Frustration among ten commuting Pauli strings on five qubits

Each site has a spin ½ with Pauli matrices X, Y, Z, and a string is a product of these. Using the relations among its commuting terms, find the lowest eigenvalue E₀ of
  (a) H = Z₂Z₃ − Z₄Z₅ − 2X₁Y₂Y₃ − Z₁Z₃Z₅ + 2X₁X₄X₅ − X₁Y₄Y₅ + 2Y₁Y₂X₃Z₅ + 2Y₂Y₃Y₄Y₅ + 2Z₂Z₃Z₄Z₅ − X₂X₃Y₄Y₅
  (b) H = −2X₂Y₃ − 2Z₄Z₅ + 2Y₁Y₂X₃ + 2Y₁Z₂Z₃ + Z₁X₂Z₄ − Z₁Y₃Z₄ + 2Y₁X₄X₅ − 2X₁Y₃Y₄X₅ − 2Y₂X₃X₄X₅ − 2Y₂X₃Y₄Y₅
  (c) H = −X₂X₃ − Z₄X₅ + Y₁Y₂Y₃ − Y₁Z₂Z₃ + Z₁X₂X₅ − Z₁X₃Z₄ + X₁Z₂Y₃Z₄ − X₁X₂Y₄Z₅ − X₂X₃Z₄X₅ − Y₂Y₃X₄Z₅
  (d) H = −Y₂Z₃ + 2X₄Z₅ − 3Y₁X₂Y₃ + 3Y₁Z₂X₃ − 2Z₁Z₃X₄ + 3Z₁Z₃Z₅ − Y₁Z₄X₅ − 2X₁Z₃Y₄X₅ − Y₂Z₃X₄Z₅ − 2X₂Y₃Y₄Y₅

(a) Give each string the sign that H favours: g₁ = −Z₂Z₃, g₂ = Z₄Z₅, g₃ = X₁Y₂Y₃, g₄ = Z₁Z₃Z₅, g₅ = −X₁X₄X₅, g₆ = X₁Y₄Y₅, g₇ = −Y₁Y₂X₃Z₅, g₈ = −Y₂Y₃Y₄Y₅, g₉ = −Z₂Z₃Z₄Z₅, g₁₀ = X₂X₃Y₄Y₅. With the projectors uₖ = (1 − gₖ)/2,
  H = −15 + 2u₁ + 2u₂ + 4u₃ + 2u₄ + 4u₅ + 2u₆ + 4u₇ + 4u₈ + 4u₉ + 2u₁₀.

Where a product is −1, at least one factor is −1. Among the frustrated products are
  g₁g₈g₁₀ = (−X₂X₃Y₄Y₅)(X₂X₃Y₄Y₅) = −1, so u₁ + u₈ + u₁₀ ≥ 1
  g₃g₄g₇ = (Y₁Y₂X₃Z₅)(−Y₁Y₂X₃Z₅) = −1, so u₃ + u₄ + u₇ ≥ 1
  g₃g₆g₈ = (Y₂Y₃Y₄Y₅)(−Y₂Y₃Y₄Y₅) = −1, so u₃ + u₆ + u₈ ≥ 1
With weights 2, 2 and 2 they add up to 2u₁ + 4u₃ + 2u₄ + 2u₆ + 2u₇ + 4u₈ + 2u₁₀ ≥ 6. No coefficient exceeds H's, so E₀ ≥ −15 + 6 = −9.

The strings g₁, g₂, g₃, g₄ and g₅ are independent, so some state has g₁ = g₂ = g₃ = g₅ = 1, g₄ = −1. In it
  g₆ = g₂g₅ = 1
  g₇ = −g₃g₄ = 1
  g₈ = −g₂g₃g₅ = −1
  g₉ = g₁g₂ = 1
  g₁₀ = g₁g₂g₃g₅ = 1
It pays for g₄ and g₈, and has energy −15 + 2 + 4 = −9. The bounds meet, so E₀ = −9.

(b) Let g₁ = X₂Y₃, g₂ = Z₄Z₅, g₃ = −Y₁Y₂X₃, g₄ = −Y₁Z₂Z₃, g₅ = −Z₁X₂Z₄, g₆ = Z₁Y₃Z₄, g₇ = −Y₁X₄X₅, g₈ = X₁Y₃Y₄X₅, g₉ = Y₂X₃X₄X₅, g₁₀ = Y₂X₃Y₄Y₅. Then
  H = −18 + 4u₁ + 4u₂ + 4u₃ + 4u₄ + 2u₅ + 2u₆ + 4u₇ + 4u₈ + 4u₉ + 4u₁₀.

Among the frustrated products are
  g₂g₉g₁₀ = (−Y₂X₃Y₄Y₅)(Y₂X₃Y₄Y₅) = −1, so u₂ + u₉ + u₁₀ ≥ 1
  g₆g₇g₈ = (−X₁Y₃Y₄X₅)(X₁Y₃Y₄X₅) = −1, so u₆ + u₇ + u₈ ≥ 1
With weights 4 and 2 they add up to 4u₂ + 2u₆ + 2u₇ + 2u₈ + 4u₉ + 4u₁₀ ≥ 6, so E₀ ≥ −18 + 6 = −12.

The strings g₁, g₂, g₃, g₅ and g₇ are independent, so some state has g₁ = g₂ = g₃ = g₅ = g₇ = 1. In it
  g₄ = g₁g₃ = 1
  g₆ = −g₁g₅ = −1
  g₈ = g₁g₅g₇ = 1
  g₉ = g₃g₇ = 1
  g₁₀ = −g₂g₃g₇ = −1
It pays for g₆ and g₁₀, and has energy −18 + 2 + 4 = −12. The bounds meet, so E₀ = −12.

(c) Let g₁ = X₂X₃, g₂ = Z₄X₅, g₃ = −Y₁Y₂Y₃, g₄ = Y₁Z₂Z₃, g₅ = −Z₁X₂X₅, g₆ = Z₁X₃Z₄, g₇ = −X₁Z₂Y₃Z₄, g₈ = X₁X₂Y₄Z₅, g₉ = X₂X₃Z₄X₅, g₁₀ = Y₂Y₃X₄Z₅. Then
  H = −10 + 2u₁ + 2u₂ + 2u₃ + 2u₄ + 2u₅ + 2u₆ + 2u₇ + 2u₈ + 2u₉ + 2u₁₀.

Among the frustrated products are
  g₅g₆g₉ = (−X₂X₃Z₄X₅)(X₂X₃Z₄X₅) = −1, so u₅ + u₆ + u₉ ≥ 1
  g₇g₈g₁₀ = (−Y₂Y₃X₄Z₅)(Y₂Y₃X₄Z₅) = −1, so u₇ + u₈ + u₁₀ ≥ 1
With weights 2 and 2 they add up to 2u₅ + 2u₆ + 2u₇ + 2u₈ + 2u₉ + 2u₁₀ ≥ 4, so E₀ ≥ −10 + 4 = −6.

The strings g₁, g₂, g₃, g₅ and g₈ are independent, so some state has g₁ = g₂ = g₃ = g₅ = g₈ = 1. In it
  g₄ = g₁g₃ = 1
  g₆ = −g₁g₂g₅ = −1
  g₇ = −g₂g₃g₅ = −1
  g₉ = g₁g₂ = 1
  g₁₀ = g₂g₃g₅g₈ = 1
It pays for g₆ and g₇, and has energy −10 + 2 + 2 = −6. The bounds meet, so E₀ = −6.

(d) Let g₁ = Y₂Z₃, g₂ = −X₄Z₅, g₃ = Y₁X₂Y₃, g₄ = −Y₁Z₂X₃, g₅ = Z₁Z₃X₄, g₆ = −Z₁Z₃Z₅, g₇ = Y₁Z₄X₅, g₈ = X₁Z₃Y₄X₅, g₉ = Y₂Z₃X₄Z₅, g₁₀ = X₂Y₃Y₄Y₅. Then
  H = −20 + 2u₁ + 4u₂ + 6u₃ + 6u₄ + 4u₅ + 6u₆ + 2u₇ + 4u₈ + 2u₉ + 4u₁₀.

Among the frustrated products are
  g₁g₂g₉ = (−Y₂Z₃X₄Z₅)(Y₂Z₃X₄Z₅) = −1, so u₁ + u₂ + u₉ ≥ 1
  g₅g₇g₈ = (−X₁Z₃Y₄X₅)(X₁Z₃Y₄X₅) = −1, so u₅ + u₇ + u₈ ≥ 1
With weights 2 and 2 they add up to 2u₁ + 2u₂ + 2u₅ + 2u₇ + 2u₈ + 2u₉ ≥ 4, so E₀ ≥ −20 + 4 = −16.

The strings g₁, g₂, g₃, g₅ and g₇ are independent, so some state has g₁ = g₂ = g₃ = g₅ = 1, g₇ = −1. In it
  g₄ = g₁g₃ = 1
  g₆ = g₂g₅ = 1
  g₈ = −g₅g₇ = 1
  g₉ = −g₁g₂ = −1
  g₁₀ = −g₂g₃g₇ = 1
It pays for g₇ and g₉, and has energy −20 + 2 + 2 = −16. The bounds meet, so E₀ = −16.